The first gap of a non-separable two-dimensional optical lattice, without searching the zone

An atom in the infinite continuum has H = −(∂x² + ∂y²) + V, of period 2π in each coordinate, with

V = −C₁ − C₂ − C₃ + C₄
C₁ = cos x
C₂ = cos y
C₃ = cos x cos y
C₄ = cos 2y

All quantities are dimensionless, and Eₙ(k) is the nth Bloch level. Bound Δ = min E₂(k) − max E₁(k).

Bounds are rounded outwards (lower ones down, upper ones up). Percentages and bounds on Δ come from the printed numbers.

First compare with separable potentials. For factors in [−1, 1], a product falls short of 1 by at most the sum of their shortfalls, and is at most the mean of their squares. Both bounds are exact at the origin:

−1 + cos x + cos y ≤ C₃ ≤ 1/2 + (1/4) cos 2x + (1/4) cos 2y
V ≥ V₋ = −0.5 − cos x − 0.25 cos 2x − cos y + 0.75 cos 2y
V ≤ V₊ = 1 − 2 cos x − 2 cos y + cos 2y

Their bands are sums of one-dimensional bands, whose edges are periodic or antiperiodic levels. Leaving out the constants:

axis | V₋: band 1 starts above | V₋: band 2 starts above | V₊: band 1 ends below
x | −0.432 | 0.651 | −1.064
y | −0.324 | 0.342 | −0.848

So E₁ ≤ 1 − 1.064 − 0.848 = −0.912 and, exciting along y, E₂ ≥ −0.5 − 0.432 + 0.342 = −0.59. That proves Δ ≥ 0.322.

Next put walls at x, y = ±π. Every Bloch state is allowed by free (Neumann) walls, and every state within hard (Dirichlet) walls obeys any Bloch condition. So at all k, E₂ is at least the second free level N₂, and E₁ at most the first hard level D₁. The box's states separate by parity. Term by term V ≥ −(1×1 + 1×1 + 1×1 + 1×1) = −4, and subdividing the cell proves V ≥ v = −2.51.

The factor cosⁿ(x/2) vanishes on the walls, and has ⟨−∂x²⟩ = n²/(8n − 4) and ⟨cos hx⟩ = n!²/[(n − h)!(n + h)!]. The product with n = 3 and 2 has kinetic energy 9/20 + 1/3, and ⟨C₁⟩ = 3/4, ⟨C₂⟩ = 2/3, ⟨C₃⟩ = 1/2 and ⟨C₄⟩ = 1/6. So D₁ ≤ −0.966, which with the bound from V₋ gives Δ ≥ 0.376.

N₂ is the least of the second all-even free level and the other parities' lowest ones.

In large bases of sines and cosines, Ritz's method and a Schur complement, with V ≥ −2.51 on the omitted functions, give:

walls | first function | its energy | lowest level | second level
free | 1 | 0 | [−1.050, −1.049] | [0.939, 0.940]
free | sin(y/2) | 0.75 | [−0.18057, −0.18056] | –
free | sin(x/2) | 0.75 | [0.262, 0.263] | –
free | sin(x/2) sin(y/2) | 1.25 | [0.800, 0.801] | –
hard | cos(x/2) cos(y/2) | −0.75 | [−1.01859, −1.01858] | –

So N₂ ≥ −0.18057, from the sin(y/2) level, D₁ ≤ −1.01858, and Δ ≥ 0.83801. Conversely, E₂ ≤ −0.18056 at k = (0, 1/2) and E₁ ≥ −1.01859 at (1/2, 1/2), so Δ ≤ 0.83803. Reflected in the walls, a box's states are Bloch states, and here the walls lose nothing within the precision. Smaller bases, with at least one function for each level, fall short of that upper bound on Δ as follows.

kinetic energy up to | free functions | N₂ ≥ | D₁ ≤ | Δ ≥ | relative shortfall | time
1 | 6 | −1.38 | −0.74 | −0.64 | 176% | 9 ms
2.5 | 13 | −0.66 | −0.97 | 0.31 | 63% | 21 ms
5 | 22 | −0.191 | −0.988 | 0.797 | 4.9% | 8 ms
10 | 39 | −0.1819 | −1.0176 | 0.8357 | 0.28% | 9 ms
20 | 71 | −0.18057 | −1.01856 | 0.83799 | 0.0048% | 26 ms

Moving one pair of walls to 0 and 2π gives N₂ ≥ −1.038 and D₁ ≤ 0.325 for x; N₂ ≥ −1.031 and D₁ ≤ −0.15 for y. Each of these fails to separate the bands.